Ground-state bootstrap of coupled anharmonic modes

On the whole of ℝ², with ħ = 1, H = ½(p_x² + p_y²) + V and
  V = x⁴ + 0.5y² + y⁴ + 0.1x²y² + 0.5xy.
Bound the ground energy E₀ on both sides.

Bounds, including derived ones, are rounded outwards (lower ones down, upper ones up). Widths and growth factors come from the printed numbers, and keep two significant digits.

The ground state is invariant under (x, y) → (−x, −y). The partial derivatives of V are
  V_x = 4x³ + 0.2xy² + 0.5y
  V_y = 0.2x²y + 4y³ + 0.5x + y
Stationarity, ⟨[H, O]⟩ = 0, gives
  O = xp_x: ⟨p_x²⟩ = 4⟨x⁴⟩ + 0.2⟨x²y²⟩ + 0.5⟨xy⟩
  O = yp_y: ⟨p_y²⟩ = 0.2⟨x²y²⟩ + 4⟨y⁴⟩ + 0.5⟨xy⟩ + ⟨y²⟩
  O = xp_y − yp_x: −3.8⟨x³y⟩ + 3.8⟨xy³⟩ + 0.5⟨x²⟩ + ⟨xy⟩ − 0.5⟨y²⟩ = 0
So E₀ = ⟨ε⟩, with ε = 3x⁴ + 0.3x²y² + 3y⁴ + xy + y².

Every state has ⟨O†O⟩ ≥ 0, and the ground state also has ⟨O†[H, O]⟩ ≥ 0, as O cannot lower its energy. For O = ∂_x + W, with a polynomial W, these are ⟨P⟩ ≥ 0 and ⟨N⟩ ≥ 0, where
  P = xV_x + W² − W_x, N = ½V_xx − 2WV_x + 0.5|∇W|², and likewise in the other variables.

From below:
  O = ∂_x + 1.3x + 0.2y: P₁ = 4x⁴ + 0.2x²y² + 1.69x² + 1.02xy + 0.04y² − 1.3
  O = ∂_y + 0.2x + 1.5y: P₂ = 0.2x²y² + 4y⁴ + 0.04x² + 1.1xy + 3.25y² − 1.5
  ε − 0.5P₁ − 0.5P₂ = x⁴ + 0.1x²y² + y⁴ − 0.865x² − 0.06xy − 0.645y² + 1.4
This equals 1.09 + vᵀGv, where the positive pivots of G's Gaussian elimination show that it is a sum of squares:
  v = (y², xy, x², 1), G = [1, 0, 0, −0.3225; 0, 0.1, 0, −0.03; 0, 0, 1, −0.4325; −0.3225, −0.03, −0.4325, 0.31], pivots ≈ 1.0, 0.10, 1.0, 0.0099
Hence E₀ ≥ 1.09.

From above:
  O = ∂_x + 2.6x: N₃ = −20.8x⁴ − 1.04x²y² + 6x² − 2.6xy + 0.1y² + 3.38
  O = ∂_y + 2.6y: N₄ = −1.04x²y² − 20.8y⁴ + 0.1x² − 2.6xy + 0.8y² + 3.88
  −ε − 0.2N₃ − 0.2N₄ = 1.16x⁴ + 0.116x²y² + 1.16y⁴ − 1.22x² + 0.04xy − 1.18y² − 1.452
This equals −2.1 + Σ vᵀGv:
  v = (y², x², 1), G = [1.16, 0.058, −0.605; 0.058, 1.16, −0.62; −0.605, −0.62, 0.648], pivots ≈ 1.2, 1.2, 0.032
  v = (y, x), G = [0.03, 0.02; 0.02, 0.02], pivots ≈ 0.030, 0.0067
Hence E₀ ≤ 2.1.

Give weight 1 to x and y and weight 2 to each momentum. Both conditions, for all O up to a total weight, and stationarity, for products of two such O, form a semidefinite program in the moments. Its least and greatest ⟨H⟩ bound E₀, and its duals are checked exactly. The width between the bounds is relative to the zero-point energy, E₀ − min V ≈ 1.48.

constraints | free moments | lower | upper | width | seconds
⟨V⟩ with position moments only | 8 | −0.0037 | none | — | 0.01
weight 2, without ⟨O†[H, O]⟩ ≥ 0 | 7 | 1.12 | none | — | 0.01
weight 2 (8 operators) | 7 | 1.12 | 2.04 | 0.62 | 0.03
weight 3 (16 operators) | 15 | 1.4710 | 1.512 | 0.028 | 0.04
weight 4 (30 operators) | 24 | 1.474155 | 1.47476 | 4.1×10⁻⁴ | 0.1
weight 5 (50 operators) | 39 | 1.47416922 | 1.47417002 | 5.4×10⁻⁷ | 0.4
weight 6 (80 operators) | 55 | 1.47416924 | 1.47416926 | 1.4×10⁻⁸ | 1

Trial states give E₀ ≤ 1.4792 (Hartree product) and E₀ ≤ 1.47416925 (44 oscillator states a variable). The bootstrap's upper bound passes the first at weight 4.

With constraints left out at weight 4, each bound's distance from the opposite end of the best interval, [1.47416924, 1.47416925], grows by the factor in brackets:

restriction | lower | upper
no product of two momenta | 1.47405 (×8.4) | 1.47478 (×1.0)
no O above weight 2 mixes variables | 1.47369 (×34) | 1.4791 (×8.3)
⟨O†O⟩ only without momenta | 1.18 (×21000) | 1.567 (×160)
⟨O†[H, O]⟩ ≥ 0 only to weight 3, stationarity kept | 1.4710 (×220) | 1.512 (×64)
no O of weight 4 acts on x | 1.4721 (×150) | 1.499 (×42)

The same constraints bound other means. The further columns are uncertified.

mean of | certified at weight 4 | a loose optimum at weight 2, without ⟨O†[H, O]⟩ ≥ 0 | Hartree product state
x² | [0.28655, 0.28738] | 0.40 | 0.29
y² | [0.25685, 0.25721] | 0.33 | 0.26
xy | [−0.01981, −0.01951] | −0.046 | 0 within 10⁻⁴
x⁴ | [0.22258, 0.22275] | 0.16 | 0.22
p_x² | [0.89534, 0.89590] | 0.64 | 0.90

The covariance of x and y is in [−0.01981, −0.01951], so they are anticorrelated. The variance of x is at least 0.286, so the dipole sum rule makes its polarizability at least 4 × 0.286² ≥ 0.327. The harmonic approximation min V + ½Σω, with min V ≈ −0.0036 and ω ≈ 0.63, 1.21, gives 0.9164, which is provably too low.